Magnetization steps of spins 3/2 on a heptagonal bipyramid

All 9 sites have spin s = 3/2. H = Σ J Sᵢ·Sⱼ over 21 bonds:
J = 1 on the path 1–2–…–8, 1–7, 1–8, 1–9, 2–8, 2–9, 3–8, 3–9, 4–8, 4–9, 5–8, 5–9, 6–8, 6–9, 7–9
Bound the lowest energy E(S) of each total spin. With M the total Sᶻ, which M are provably the ground state's in H − hM?

Bounds on E(S) are rounded outwards (lower ones down, upper ones up). Gaps, steps and percentages come from the printed numbers.

The polarized state has E(27/2) = 21×2.25 = 47.25. A magnon Σ uᵢS⁻ᵢ lowers this by ε if εuᵢ = Σⱼ J sⱼ(uᵢ − uⱼ). Here Σⱼ J sⱼ is 6 on {1…7} and 10.5 on {8,9}, which leads to ε(ε − 21/2)(ε − 27/2)(ε³ − (39/2)ε² + (243/2)ε − 1917/8)² = 0. The largest ε is 13.5. With each spin split into 2s spins 1/2, magnons are bosons whose hard cores and SᶻSᶻ repulsion (J > 0) only raise the energy, so E(27/2 − k) ≥ 47.25 − 13.5k, and ε is the saturation field. A mode with this ε has u = 2 on {1…7} and −7 on {8,9}.

For S = 15/2, split H − (2485/302)M into solvable pieces and their symmetry images, whose minima add up to a lower bound. S(A) sums the spins on the sites A, and a ⊗ b → c gives the sizes of two spins and of their sum. M′ is a piece's own M:
  (75/151) S₁·S₂ − (225/151)M′ is least at 3/2 ⊗ 3/2 → 2: (75/151)×(−3/4) − (225/151)×2 = −2025/604; likewise S₁·S₇, S₂·S₃, S₃·S₄, S₄·S₅, S₅·S₆ and S₆·S₇
  (19/151) S(1,2,8)² − (95/151)M′ is least at spin 3/2: (19/151)×(15/4) − (95/151)×(3/2) = −285/604 [14 images]
  (15/151) S(8,9)·S(1,2,3,4,6) − (165/302)M′ is least at 3 ⊗ 15/2 → 9/2: (15/151)×(−51/2) − (165/302)×(9/2) = −3015/604 [7 images]
Bonds in several pieces get their full J: 75/151 + 2×38/151 = 1 on 1–2; 2×38/151 + 5×15/151 = 1 on 1–8 (and bonds equivalent by symmetry). The pieces' fields total 2×225/151 + 4×95/151 + 5×165/302 = 2485/302 on 1…7; 7×95/151 + 7×165/302 = 2485/302 on 8, 9. Subtract the squares' s(s+1) terms, 5985/302. The sum is −7×2025/604 − 14×285/604 − 7×3015/604 − 5985/302 = −12810/151, so at M = S, E(S) ≥ −12810/151 + (2485/302)S.

A moment bound minimizes ⟨H⟩ requiring only ⟨O†O⟩ ≥ 0 for spin polynomials O of a given degree (at degree 3, scalars and vectors on connected sites), and that S² acts as S(S+1) in the moments used. From degree 2 it also uses two facts about a sector's lowest state: ⟨[H, Sᵢ·Sⱼ×Sₖ]⟩ = 0, and ⟨[O, [H, O]]⟩ ≥ 0 for O = Σ c Sᵢ·Sⱼ. At S = 15/2 the sizes are 5 (<0.1 s), 54 (<0.1 s) and 348 (1 s) moments. Certified bounds on E(S), with the pieces retuned for each S:
S | multiplets | magnons ≥ | pieces ≥ | degree 1 ≥ | degree 2 ≥ | degree 3 ≥ | trial ≤
25/2 | 8 | 33.750 | 32.711 | 11.249 | 33.749 | 33.749 | 33.750
23/2 | 36 | 20.250 | 18.661 | −1.251 | 21.249 | 21.249 | 21.251
21/2 | 120 | 6.750 | 6.416 | −12.751 | 9.749 | 9.749 | 9.751
19/2 | 321 | −6.750 | −4.981 | −23.251 | −0.751 | −0.751 | −0.749
17/2 | 720 | −20.250 | −14.642 | −28.549 | −10.251 | −10.251 | −10.249
15/2 | 1392 | −33.750 | −23.121 | −31.393 | −18.751 | −18.751 | −18.749
13/2 | 2352 | −47.250 | −28.023 | −33.693 | −21.783 | −21.542 | −21.452
11/2 | 3501 | −60.750 | −31.841 | −35.449 | −24.262 | −24.004 | −23.744
9/2 | 4600 | −74.250 | −35.250 | −36.659 | −26.183 | −25.841 | −25.517
7/2 | 5300 | −87.750 | −36.750 | −37.322 | −27.545 | −27.126 | −26.774
5/2 | 5256 | −101.250 | −36.750 | −37.435 | −28.342 | −27.860 | −27.504
3/2 | 4269 | −114.750 | −36.750 | −36.986 | −28.566 | −28.042 | −27.703
1/2 | 2400 | −128.250 | −36.750 | −35.906 | −28.207 | −28.207 | −27.397
At S = 1/2 the degree 3 minimization didn't converge, so the previous column's bound is repeated.

Relative to the spectrum's width, about 47.25 + 27.703 = 74.953, the worst gaps to the trial energies are 135% for magnons (at S = 1/2), 13% for pieces (at S = 7/2), 30% for degree 1 (at S = 19/2), 1.2% for degree 2 (at S = 3/2) and 1.1% for degree 3 (at S = 1/2).

M = S is lowest wherever its trial energy − hS is below the lower bound − hS′ of every other spin S′. That proves these steps below saturation:
  M = 11/2 between h = −23.744 + 25.841 = 2.097 and −21.542 + 23.744 = 2.202
  M = 13/2 between h = −21.452 + 24.004 = 2.552 and −18.751 + 21.452 = 2.701
  M = 15/2 between h = −18.749 + 21.542 = 2.793 and −10.251 + 18.749 = 8.498
  M = 17/2 between h = −10.249 + 18.751 = 8.502 and −0.751 + 10.249 = 9.498
  M = 19/2 between h = −0.749 + 10.251 = 9.502 and 9.749 + 0.749 = 10.498
  M = 21/2 between h = 9.751 + 0.751 = 10.502 and 21.249 − 9.751 = 11.498
  M = 23/2 between h = 21.251 − 9.749 = 11.502 and 33.75 − 21.251 = 12.499
  M = 25/2 between h = 33.75 − 21.249 = 12.501 and 47.25 − 33.75 = 13.5
The widest of these, at 5/9 of the full M, spans 42% of the saturation field. The table leaves M = 1/2, 3/2, 5/2, 7/2 and 9/2 undecided.